Bound states of a waveguide dead end with one lead

· · A B · C · ·
· D E F G H I J
K L · M · · · ·
↓ · · N O · · ·

The lettered columns are 3, 2, 2, 3, 3, 3, 2 and 2 wide, and the rows, from the top, 2, 2, 2 and 3 high. The arrow continues its row or column to infinity. With hard walls, bound the eigenvalues λₙ of −∇² below the continuum.

Bounds are rounded outwards (lower ones down, upper ones up). Gaps and binding energies come from the printed numbers.

The lead is 3 wide, so the continuum's edge is π²/9 = 1.096623. Hersch's method gives each shared border its own number p, and adds p∫ψ² over that border to the energy on one side and −p∫ψ² on the other, which changes nothing in total. Each piece then separates into intervals with these Robin coefficients at their ends (∞ at walls), and λ₁ is at least the lowest piece's level. The table gives each interval's two coefficients and its ground state, with rounded constants and coordinates measured within the piece, and adds up the exact levels, each rounded down.

piece | x ends: ground state | y ends: ground state | level ≥
A | (∞, −0.21): sin(0.623x) | (−0.26, ∞): sin(0.572(2−y)) | 0.387 + 0.327 = 0.714
B | (0.21, ∞): sin(0.631(3−x)) | (−0.27, ∞): sin(0.561(2−y)) | 0.397 + 0.314 = 0.711
C | (∞, ∞): sin(πx/3) | (−0.73, ∞): sinh(0.615(2−y)) | 1.096 − 0.379 = 0.717
D | (∞, −0.78): sinh(0.686x) | (0.75, ∞): sin(1.09(2−y)) | −0.471 + 1.182 = 0.711
E | (0.78, −0.44): sinh(0.377x + 0.53) | (∞, 0.26): sin(0.923y) | −0.143 + 0.851 = 0.708
F | (0.44, 1.32): sin(0.595(3−x) + 0.42) | (0.57, 0.27): cos(0.595y − 0.76) | 0.353 + 0.354 = 0.707
G | (−1.32, 0.68): cosh(1.32(3−x) + 0.57) | (∞, ∞): sin(πy/2) | −1.744 + 2.467 = 0.723
H | (−0.68, 1.32): sinh(0.672(3−x) + 0.56) | (∞, 0.73): sin(1.08y) | −0.452 + 1.171 = 0.719
I | (−1.32, 1.33): sinh(1.32(2−x) + 2.8) | (∞, ∞): sin(πy/2) | −1.743 + 2.467 = 0.724
J | (−1.33, ∞): sinh(1.32(2−x)) | (∞, ∞): sin(πy/2) | −1.733 + 2.467 = 0.734
K | (∞, −0.66): sinh(0.631x) | (0.62, ∞): sin(1.05(2−y)) | −0.398 + 1.106 = 0.708
L | (0.66, ∞): sin(1.06(2−x)) | (∞, −0.75): sinh(0.644y) | 1.130 − 0.415 = 0.715
M | (∞, ∞): sin(πx/3) | (0.19, −0.57): cosh(0.623y + 0.32) | 1.096 − 0.388 = 0.708
N | (∞, 0.65): sin(0.760x) | (∞, −0.19): sin(0.363y) | 0.576 + 0.131 = 0.707
O | (−0.65, ∞): sinh(0.619(3−x)) | (∞, ∞): sin(πy/3) | −0.384 + 1.096 = 0.712

The lead at K, with p = −0.62, has π²/9 − 0.62² ≥ 0.712. So λ₁ ≥ 0.707.

Cutting off a lead 1.5 widths down with a Robin wall of coefficient κ leaves a tail that costs at least its threshold minus κ². So λₙ is at least the smaller of that and the cut region's n-th level, which finite elements bound by Lehmann–Goerisch. The same functions, with tails that decay at the rate κ, give upper bounds. Binding is the edge minus the upper bound.

n | κ | lower | upper | binding/edge | gap/binding
1 | 0.5609 | 0.781864 | 0.781880 | 28.7% | 0.0051%
2 | 0.1213 | 1.08183 | 1.08189 | 1.34% | 0.41%

Neumann cuts at the arrows' tails leave level 3 at or above 1.378, so exactly two levels lie below the edge. The maps give the trial probabilities in percent (uncertified), with the sign of ψ, or ± where both signs matter.

n = 1, with under 1% in the lead:
 ·  ·  8 21  · <1  ·  ·
 · <1 11 47  1 <1 <1 <1
<1 <1  · 10  ·  ·  ·  ·
 ·  ·  ·  2 <1  ·  ·  ·

n = 2, with under 1% in the lead:
  ·   ·  −2  −3   ·  <1   ·   ·
  ·  <1  −2  ±2  <1  <1  <1  <1
 <1  <1   · +14   ·   ·   ·   ·
  ·   ·   · +58 +19   ·   ·   ·